Rydberg blockade on a king's graph with vacancies (14 atoms), at detuning Δ = 2

14 atoms sit on a square grid of spacing 1 (dots are empty):
  .  1  2  3  .
  .  4  .  5  6
  7  8  9  . 10
 11 12  . 13 14
A radius of 1.6 blockades 26 pairs. No such pair may be doubly excited. In units of half the Rabi frequency, H = −Σ σˣᵢ − Δk on the allowed configurations, where k counts excited atoms and Δ = 2. Bound the lowest energy E₀.

Bounds, including those on Hψ/ψ, ⟨k⟩ and the cliques' levels, are rounded outwards (lower ones down, upper ones up). Widths come from the printed bounds.

Keeping the blockade only inside the cliques {1,2,4}, {3,5,6}, {7,8,11,12}, {9}, {10,13,14} enlarges the space, which can only lower the energy. Each clique is then a superatom whose drive grows as √size, with lowest level −(2 + √(4 + 4×4))/2 > −3.237, −(2 + √(4 + 4×3))/2 = −3 and −(2 + √(4 + 4×1))/2 > −2.415, so E₀ ≥ −3.237 − 3×3 − 2.415 = −14.652.

Off-diagonal elements are ≤ 0, so E₀ ≥ min Hψ/ψ for any ψ > 0 (Barta). The N(k) configurations with k excitations leave at most F(k) atoms free to be excited. Take ψ = 1.05ᵏ. Then Hψ/ψ (last column) is lowest for an excited set that leaves the most free:
k | N | such a set | its free atoms | F | −k/1.05 − 2k − 1.05F ≥
0 | 1 | {} | {1…14} | 14 | −14.7
1 | 14 | {1} | {3,5…14} | 11 | −14.51
2 | 65 | {1,3} | {7…14} | 8 | −14.31
3 | 118 | {1,3,10} | {7,8,9,11,12} | 5 | −14.11
4 | 74 | {1,3,7,9} | {10,14} | 2 | −13.91
5 | 8 | {1,3,7,9,10} | {} | 0 | −14.77
So this ψ gives E₀ ≥ −14.77. From above, ψ = 1.3ᵏ weights the rows by N×1.69ᵏ ≈ 1, 23.7, 186, 570, 604, 110. The unrounded weights give ⟨k⟩ ≥ 3.393, so E₀ ≤ −(2 + 2/1.3)⟨k⟩ ≤ −12.00.

Now let ψ be any function of k. Barta gives E₀ ≥ −14.19 if every ratio r(k) = ψ(k+1)/ψ(k) has F(k)r(k) ≤ 14.19 − 2k − k/r(k−1). Rounding each down:
  r(0) = 14.19/14 → 1.013
  r(1) = (14.19 − 2 − 1/1.013)/11 → 1.018
  r(2) = (14.19 − 4 − 2/1.018)/8 → 1.028
  r(3) = (14.19 − 6 − 3/1.028)/5 → 1.054
  r(4) = (14.19 − 8 − 4/1.054)/2 → 1.197
and finally 14.19 − 10 − 5/1.197 ≈ 0.013 ≥ 0. This is a tridiagonal eigenproblem with squared off-diagonals (k+1)F(k) = 14, 22, 24, 20, 10. Rayleigh's upper bound replaces F(k) by its mean (k+1)N(k+1)/N(k), giving 14, 2²×65/14 ≈ 18.6, 3²×118/65 ≈ 16.3, 4²×74/118 ≈ 10.0, 5²×8/74 ≈ 2.70.

Or each excited atom brings its own factor:
atoms | neighbours | factor | true occupation ≈
1 | 1: {2,4} | 1.22 | 0.69
14 | 14: {10,13} | 1.17 | 0.68
3 | 3: {2,5,6} | 1.15 | 0.39
6 | 6: {3,5,10} | 1.17 | 0.39
11 | 11: {7,8,12} | 1.16 | 0.39
13 | 13: {9,10,14} | 0.73 | 0.01
2 | 2: {1,3,4,5} | 1.17 | 0.12
7 | 7: {4,8,11,12} | 1.16 | 0.37
10 | 10: {5,6,13,14} | 1.15 | 0.12
12 | 12: {7,8,9,11} | 0.61 | 0.01
4 | 4: {1,2,7,8,9} | 0.61 | 0.003
5 | 5: {2,3,6,9,10} | 0.73 | 0.005
8 | 8: {4,7,9,11,12} | 0.4 | 0.01
9 | 9: {4,5,8,12,13} | 1.64 | 0.80
Of the 280 configurations, none is worse than the first of these three:
  none excited, all free: −1.22 − 3×1.17 − 2×1.15 − 2×0.61 − 2×0.73 − 2×1.16 − 0.4 − 1.64 ≥ −14.070
  {1,5,8,13} excited, none free: −8 − 1/1.22 − 2/0.73 − 1/0.4 ≥ −14.060
  {2,6,9,11,14} excited, none free: −10 − 3/1.17 − 1/1.64 − 1/1.16 ≥ −14.036
So E₀ ≥ −14.070, against −14.77 with one factor.

Barta's and Rayleigh's bounds, each optimized separately, with parameters counted after symmetry and widths relative to the 3.0033 that driving provably gains below −10:
  ψ(k), from the two tridiagonal eigenvalues (5 parameters): [−14.1861, −12.1508], 68%
  a factor per excited atom (14 parameters): [−14.0418, −12.9530], 36%
  × a function of k (18 parameters): [−13.5754, −12.9568], 21%
  × a factor per free atom (28 parameters, 0.2 s): [−13.1590, −12.9975], 5.4%
  × pair factors at distance 2 in the blockade graph (51 parameters, 0.4 s): [−13.1089, −12.9992], 3.7%
  eigenvector (all 280 configurations): [−13.0034, −13.0033]

Eigenvectors also give E₀ ≥ −12.0318 at Δ = 1.75 and −14.0155 at 2.25. By concavity in Δ, the ground state's ⟨k⟩ lies between 4(13.0033 − 12.0318) = 3.886 and 4(14.0155 − 13.0033) = 4.0488.